Extinction rate of a population with threshold infection and triplet annihilation

Each site of an infinite chain is empty (0) or holds a particle (1). Strings of adjacent sites change as follows:
1 → 0 at rate 1
100 → 110, 001 → 011 and 101 → 111 at rate 0.5 each
111 → 000 at rate 1
Bound the gap α above the empty state: the supremum of the rates at which the mean particle number decays exponentially from every finite start.

Bounds are rounded outwards (lower ones down, upper ones up). The percentage width comes from the printed bounds.

Let [w] count the occurrences of a pattern w, with * for any site, and let a prime denote the expected rate of change. Empty sites can be eliminated, as in [10] = [1] − [11]. Then
[1]′ = −[11] − 0.5[1*1] − 2.5[111]
[11]′ = [1] − 3[11] − 2[111] − 2[1111]
[1*1]′ = [11] − 2[1*1] − 2[111] + [1**1] − [1*11] − [11*1] − [1111] − [1*111] − [111*1]
[111]′ = [11] + 0.5[1*1] − 5.5[111] − 2[1111] − 2[11111]

Lower bounds. These equations need not close. It is enough to find a combination F, at least a multiple of the particle number, with F′ ≤ −γF in every finite configuration; then α ≥ γ.
- F = [1] has F′ = −[11] − 0.5[1*1] − 2.5[111]. On the configurations 1, 11, 101, 111, 1001, 1011, 1101, 1111, −F′/F is 0, 0.50, 0.25, 1.67, 0, 0.50, 0.50, 2.25. In general −F′ = [11] + 0.5[101] + 3[111] ≥ 0, which does not show decay.
- F = 50[1] − 19[11] = 31[1] + 19[01] has F′ = −19[1] + 7[11] − 25[1*1] − 87[111] + 38[1111]. On the configurations 1, 11, 101, 111, 1001, 1011, 1101, 1111, −F′/F is 0.38, 0.38, 0.63, 1.38, 0.38, 0.57, 0.57, 1.69. In general −F′ − 0.38F = 0.22[11] + 25[101] + 74[111] + 38[0111] ≥ 0, so α ≥ 0.38.
- F = 50[1] − 23[11] − 14[1*1] + 6[111] = 19[1] + 17[01] + 14[001] + 8[011] has F′ = −23[1] + 11[11] + 6[1*1] − 84[111] − 14[1**1] + 14[1*11] + 14[11*1] + 48[1111] + 14[1*111] + 14[111*1] − 12[11111]. On the configurations 1, 11, 101, 111, 1001, 1011, 1101, 1111, −F′/F is 0.46, 0.45, 0.47, 1.30, 0.60, 0.46, 0.46, 1.33. In general −F′ − 0.45F = 0.175[1] + 0.325[010] + 0.3[101] + 3.275[111] + 50[0111] + 14[1001] + 14[00111] + 16[01111] + 14[11100] ≥ 0, so α ≥ 0.45.

Upper bounds. Ending the process once its particles span more than 3 sites only speeds the decay. The shapes 1, 11, 101, 111 then have the generator G = [[−2,1,0,0], [2,−3,0,1], [2,0,−3.5,0.5], [0,2,1,−5]]. The vector f = (13, 16, 11, 10) has −Gf = (10, 12, 7.5, 7) ≤ 0.770f, so α ≤ 0.770. Widths 2, 4, 6, 9, 12 with f optimized give 1.00, 0.658, 0.605, 0.5915, 0.59021 (the last in 5 s).

An F with F′ ≥ −γF likewise gives α ≤ γ. Linear programs over the patterns up to each length, verified in integers, give:
length | α ≥ | α ≤ | seconds
1 | none | 4.00 | 0.2
2 | 0.381 | 1.22 | 0.2
3 | 0.460 | 0.908 | 0.2
4 | 0.5818 | 0.673 | 0.3
5 | 0.5884 | 0.623 | 0.4
6 | 0.58975 | 0.604 | 0.7
8 | 0.59007 | 0.5927 | 11

So 0.59007 ≤ α ≤ 0.59021, a width of 0.024% of the upper bound. Of the lengths tried, 2 is the first to prove exponential extinction.